Levels of a power-law potential, bounded by its classical partition function

In the continuum in three dimensions, H = −∇² + V(r) (ħ = 1, mass ½), with V(r) = √r. Bound the lowest level E for ℓ = 0, 1, 2, 3, 4, 5 and 9, from integrals of the Boltzmann factor e^(−tV). Errors, in brackets, are relative to the kinetic energy.

Bounds are rounded outwards (lower ones down, upper ones up); Hardy's bound may have an extra margin. Errors come from the printed numbers, unless stated otherwise.

Dividing out r^ℓ makes each of these levels a ground state in D = 3 + 2ℓ dimensions. There the classical partition function is Z = cJ/t^(D/2), with J = ∫r^(D−1) e^(−tV) dr and c = 2^(1−D)/Γ(D/2). Golden–Thompson gives e^(−tE) ≤ Z for every t (Symanzik's bound). One can instead bound the kinetic energy by the density's entropy (log-Sobolev), and then use Gibbs' variational principle. That raises the bound to E ≥ (D ln(e/2) − ln Z)/t, which is exact for an oscillator. For comparison, Hardy's inequality gives E ≥ min[V + 0.25(D − 2)²/r²]. From above, ψ = e^(−tV/2) has the energy ⟨V⟩ + 0.25t²⟨V′²⟩, where V′ = 0.5/√r. Integrals are enclosed in interval arithmetic, and errors are measured from the middle of a validated node count's interval.

For ℓ = 0, D = 3, c = 1/(2√π), J = 2Γ(6)/t⁶ and 1.8333 < E < 1.8334, with a kinetic energy near 0.367.
- Hardy's inequality gives the minimum of V + 0.25/r², at r ≈ 1.0, so E ≥ 1.249 (159%).
- Symanzik, at t = 4.8: J ≈ 0.01962 and ln Z ≈ −7.550, so E ≥ 1.572 (71%).
- Log-Sobolev, at t = 4.2: J ≈ 0.043724, so tE is at least about 0.9206 + 6.5480, and E ≥ 1.778 (15%). Numerically, Gibbs' step causes 86% of the unrounded error.
- The trial state, at t = 3.4: ⟨V⟩ ≈ 1.7647 and ⟨V′²⟩ ≈ 0.144500, so E ≤ 2.183 (95%).

The log-Sobolev bound in the other sectors:
ℓ | c | t | J | ln Z | lower
1 | 1/(12√π) | 5.5 | 0.028653 | −10.8716 | 2.255 (9.9%)
2 | 1/(120√π) | 6.7 | 0.033905 | −15.4014 | 2.619 (7.2%)
3 | 1/(1680√π) | 7.7 | 0.078572 | −19.7281 | 2.920 (5.8%)
4 | 1/(30240√π) | 8.6 | 0.28210 | −23.9895 | 3.181 (4.9%)
5 | 1/(665280√π) | 9.5 | 1.1772 | −28.4506 | 3.414 (4.1%)
9 | 1/(670442572800√π) | 12.6 | 4072.8 | −46.0953 | 4.169 (2.6%)

The other two lower bounds, the trial state's upper bound, and the true level with its uncertified kinetic energy:
ℓ | Hardy | Symanzik | trial state | E between | ⟨T⟩
1 | 1.939 (79%) | 1.995 (66%) | 2.542 (53%) | 2.3004 and 2.3005 | 0.460
2 | 2.379 (52%) | 2.316 (64%) | 2.850 (36%) | 2.6575 and 2.6576 | 0.532
3 | 2.722 (39%) | 2.583 (63%) | 3.118 (28%) | 2.9544 and 2.9545 | 0.591
4 | 3.010 (32%) | 2.814 (62%) | 3.356 (22%) | 3.2123 and 3.2124 | 0.642
5 | 3.261 (26%) | 3.019 (62%) | 3.572 (19%) | 3.4424 and 3.4425 | 0.688
9 | 4.058 (16%) | 3.687 (60%) | 4.291 (12%) | 4.1910 and 4.1911 | 0.838

Hardy beats Symanzik for ℓ = 2, 3, 4, 5 and 9, but never beats log-Sobolev here.